GeH₃ torsion in (bromomethyl)germane: the A–E splitting

The GeH₃ group of (bromomethyl)germane (SMILES [GeH3][CH2]Br) turns about its Ge–C bond. In cm⁻¹, on 2π-periodic functions,

H = −3.16 d²/dφ² + V, V = 653(1 − cos 3φ)/2 + 5(1 − cos 6φ)/2.

V was fitted to MP2/def2-TZVPP energies along a relaxed scan, and F = 3.16 comes from the reduced moment of inertia; the rounded numbers define H.

H mixes the waves exp(imφ) only within a class of m modulo 3. Let E_A and E_E be the lowest levels for m ≡ 0 and m ≡ 1, and bound δ = E_E − E_A. All claims are about this model, not about experiment.

Bounds, including derived ones, are rounded outwards (lower ones down, upper ones up). Widths, ratios and the difference of two Ritz values come from the printed numbers.

With c = cos 3φ, V = 331.5 − 326.5c − 5c² ≥ 0. The positive function exp(bc) has local energy Hψ/ψ = V + 28.44(bc − b²(1 − c²)). At b = 2.3 that is 181.0524 − 261.088c + 145.4476c², least at c = 0.898, so by Barta's inequality both levels are at least 63.88.

In plane waves the diagonal is 3.16m² + 329, and m is coupled to m ± 3 by −163.25 and to m ± 6 by −1.25. For E_E keep the 5 waves m = −5, −2, 1, 4, 7, whose diagonal entries are 408, 341.64, 332.16, 379.56, 483.84. The lowest eigenvector of this block is about (0.275, 0.556, 0.630, 0.434, 0.175), and gives E_E ≤ 74.9.

Since V ≥ 0 and E_E ≤ 74.9, on the omitted waves H − E_E is at least the diagonal matrix 3.16m² − 74.9, which is 127.34 at m = −8, 241.1 at m = 10, 307.46 at m = −11 and 459.14 at m = 13, and larger beyond. Eliminating them (a Schur complement) therefore takes at most Σₘ H_am H_mb/(3.16m² − 74.9) from the block, as a matrix in a and b. The corners lose 163.25²/127.34 + 1.25²/307.46 = 209.29 at m = −5 and 163.25²/241.1 + 1.25²/459.14 = 110.54 at m = 7; the off-diagonal entries beside them lose 1.60 and 0.846, and the diagonal loses 0.0123 at m = −2 and 0.00648 at m = 4. With 35.3 subtracted from its diagonal, the lowered block has the positive pivots 163.4, 140.0, 103.6, 82.25, 2.6. So E_E ≥ 35.3.

Keeping more waves of least |m| in each class gives (fewer than 3 do not bound δ, and are left out):

waves | E_A | E_E | δ | width/final δ | time
3 | [−10948, 112] | ≤ 113.9 | no bound | – | 6 ms
5 | [51.6, 73.8] | [35.3, 74.9] | [−39, 24] | 1.0×10⁷ | 10 ms
7 | [66.6, 67.8] | [66.2, 68.0] | [−1.6, 1.4] | 500000 | 30 ms
9 | [67.182, 67.222] | [67.170, 67.239] | [−0.06, 0.06] | 20000 | 40 ms
11 | [67.19537, 67.19622] | [67.1951, 67.1969] | [−0.0012, 0.0016] | 460 | 60 ms
13 | [67.195582, 67.195594] | [67.195585, 67.195612] | [−0.9×10⁻⁵, 3.0×10⁻⁵] | 6.4 | 80 ms
15 | [67.195584692, 67.195584792] | [67.19559071, 67.19559098] | [5.91×10⁻⁶, 6.29×10⁻⁶] | 0.063 | 100 ms
17 | [67.19558470791, 67.19558470849] | [67.1955907581, 67.1955907599] | [6.0496×10⁻⁶, 6.0520×10⁻⁶] | 0.00040 | 100 ms
19 | [67.195584707982, 67.195584707986] | [67.195590758375, 67.195590758384] | [6.050389×10⁻⁶, 6.050402×10⁻⁶] | 2.1×10⁻⁶ | 200 ms

With 3 waves the omitted floor, 79 at |m| = 5, is not above the rounded upper bound 113.9, so E_E has no Schur bound. Barta's bound misses E_A by 3.3, or 550000 times δ, and the Schur bound overtakes it with 7 waves. The two levels' brackets separate with 15 waves. The difference of two Ritz values is no bound: with 13 waves it is 1.8×10⁻⁵. For (bromomethyl)germane the splitting is 181.38 to 181.39 kHz, 1.91×10⁻⁶ of the free rotor's value 3.16 cm⁻¹.

Changing one thing at a time:

change | waves | E_A | δ | lower end/6.050389×10⁻⁶
GeD₃ (F = 1.83) | 23 | [51.501, 51.502] | [1.260×10⁻⁸, 1.261×10⁻⁸] | 0.00208
GeT₃ (F = 1.37) | 27 | [44.695, 44.696] | [2.286×10⁻¹⁰, 2.287×10⁻¹⁰] | 3.78×10⁻⁵
cos 6φ term dropped | 19 | [66.310, 66.311] | [6.45283×10⁻⁶, 6.45285×10⁻⁶] | 1.07
coefficient 653 lowered to 560 | 17 | [62.210, 62.211] | [2.209×10⁻⁵, 2.210×10⁻⁵] | 3.65
coefficient 653 raised to 750 | 19 | [72.035, 72.036] | [1.708×10⁻⁶, 1.709×10⁻⁶] | 0.282

Without the term in cos 6φ H is Mathieu's operator with q = 653/28.44 ≈ 22.9606. The deep-well formula 170.64·√(2/π)·q^(3/4)·exp(−4√q) gives 6.771×10⁻⁶, which is 1.05 times the certified 6.45283×10⁻⁶.

Gaps and ratios use the printed bounds unless stated. Intermediate decimals and uncertified values are each rounded from full precision. The final splitting is the row with 19 waves.